Exactly solvable pieces for the spin-1/2 Heisenberg model on the bilayer dice lattice, J = (1, 1, 1)

Spins 1/2 sit on the infinite bilayer dice lattice. Its 2D cell has six sites (A1, A2, B1 to B4), and B2(1,0) is B2 shifted by (1,0) cells. Each cell's 15 bonds form three symmetry classes:
class 1, J₁ = 1: A1–B2, A1–B2(1,0), A1–B2(0,1), A1–B3, A1–B3(−1,0), A1–B3(0,−1), A2–B1, A2–B1(1,0), A2–B1(0,1), A2–B4, A2–B4(−1,0), A2–B4(0,−1) (in a layer, making separate nets)
class 2, J₂ = 1: B1–B2, B3–B4 (rungs, making dimers)
class 3, J₃ = 1: A1–A2 (rungs, making dimers)
H = Σ J Sᵢ·Sⱼ counts each bond once, with ħ = 1. Bound the ground-state energy per site, e.

Decimal bounds are rounded outwards (lower ones down, upper ones up). Gaps and percentages come from the printed numbers.

Let cₖ be the mean of ⟨S·S⟩ over class k. The classes have 2, 1/3 and 1/6 bonds per site, so e = 2c₁ + (1/3)c₂ + (1/6)c₃. An operator inequality on a small piece, averaged over its symmetry copies, constrains c₁, c₂ and c₃ in any state. Minimizing e under such constraints gives a lower bound. A piece's sites are numbered as listed, and a sum of spins shares its letter with its quantum number.

Single bonds allow −3/4 ≤ c₁, c₂, c₃ ≤ 1/4, so e ≥ −15/8, with the optimum c = (−3/4, −3/4, −3/4).

Stars.
(a) On the four-arm star {B1, A2, B2, A2(−1,0), A2(0,−1)}, K = S₂+S₃+S₄+S₅ and T = S₁+K give S₁·K = (1/2)T(T+1) − (1/2)K(K+1) − 3/8, with minimum −3/2 at (K, T) = (2, 3/2) (next −1 at (1, 1/2), then 0 at (0, 1/2)). Its bonds 1–2, 1–4, 1–5 (class 1) and 1–3 (class 2) give 3c₁ + c₂ ≥ −3/2, which the last optimum's −3 violates.
(b) On the seven-arm star {A1, A2, B2, B3, B2(1,0), B2(0,1), B3(−1,0), B3(0,−1)}, K = S₂+…+S₈ and T = S₁+K give S₁·K = (1/2)T(T+1) − (1/2)K(K+1) − 3/8, with minimum −9/4 at (K, T) = (7/2, 3) (next −7/4 at (5/2, 2), then −5/4 at (3/2, 1)). Its bonds 1–3, 1–4, 1–5, 1–6, 1–7, 1–8 (class 1) and 1–2 (class 3) give 6c₁ + c₃ ≥ −9/4, which the last optimum's −21/4 violates.
By (a) and (b), e = (1/3)(3c₁ + c₂) + (1/6)(6c₁ + c₃) ≥ −1/2 − 3/8 = −7/8, now at c = (−1/3, −1/2, −1/4).

Complete multipartite pieces.
(c) On the square {A1, B1, A2, B2} (opposite corners first), K = S₁+S₂, L = S₃+S₄ and T = K+L give K·L = (1/2)T(T+1) − (1/2)L(L+1) − (1/2)K(K+1), with minimum −2 at (K, L, T) = (1, 1, 0) (next −1 at (1, 1, 1)). Its bonds 1–4, 2–3 (class 1), 2–4 (class 2) and 1–3 (class 3) give 2c₁ + c₂ + c₃ ≥ −2, which the last optimum's −17/12 satisfies.
They gain nothing, as c = (−1/3, −1/2, −1/4) still satisfies both inequalities kept for these pieces. The other is 4c₁ ≥ −2, from equal weights on the square {A1, A1(1,0), B3, B2(1,0)} (opposite corners first).

Trial states give upper bounds.
Put A2, B2 and B3 down and A1, B1 and B4 up in every cell. Then 12 of 12, 2 of 2 and 1 of 1 bonds are antiparallel, so c = (−1/4, −1/4, −1/4) and e ≤ −5/8 = −0.625.
On each antiparallel bond, with i up and j down, now apply exp(−2iθ SˣᵢSʸⱼ), and write s = sin θ, u = cos θ. These gates commute, and a partner of spin S shortens a site's mean spin by u^(2S). Summing 2S over a site's partners gives m = 7 (A1, A2) and 4 (B1, B2, B3, B4). With g = uᵐ⁻¹, a gated bond's ⟨S·S⟩ is multiplied by gᵢgⱼ + s(gᵢ + gⱼ):
  c₁ = −(1/4)u⁹ − (1/4)su³ − (1/4)su⁶
  c₂ = −(1/4)u⁶ − (1/2)su³
  c₃ = −(1/4)u¹² − (1/2)su⁶
At s = 0.2, c ≈ (−0.2993, −0.3152, −0.2842) and e ≤ −0.7510.

Each row keeps the pieces above it, except in the last column. Gaps run from the exact fractions above to the −0.7510 of the gated state, relative to its magnitude.
pieces added | inequalities kept for these pieces (the strongest for each left side) | e ≥ | gap | e ≥ from these and single bonds
single bonds | 6 | −1.8750 | 150% | −1.8750
stars | 8 | −0.8750 | 17% | −0.8750
complete multipartite pieces | 2 | −0.8750 | 17% | −1.2917
The last column also rests on:
  for complete multipartite pieces, e = (1/6)c₂ + (1/6)(2c₁ + c₂ + c₃) + (5/12)(4c₁) ≥ −1/8 − 1/3 − 5/6 = −31/24
Of the inequalities kept in all rows together, six aren't printed above, as no bound in the table needs them.

So −0.8750 ≤ e ≤ −0.7510. The gated state leaves slack 0.2869 in (a) and 0.1700 in (b). Multiplied by 1/3 and 1/6, that is 77% and 23% of the gap of 0.1240. With e ≤ −0.7510, single bonds and the lettered inequalities force −0.417 ≤ c₁ ≤ −0.188; c₂ ≤ 0.122.

Varying J₃ alone also uses:
  6c₁ ≥ −2, from equal weights on the six-arm star {A1, B2, B3, B2(1,0), B2(0,1), B3(−1,0), B3(0,−1)}
The bound is then a broken line:
J₃ | optimal c | e ≥
0 to 1 | (−1/3, −1/2, −1/4) | −5/6 − (1/24)J₃
1 to 2 | (−1/4, −3/4, −3/4) | −3/4 − (1/8)J₃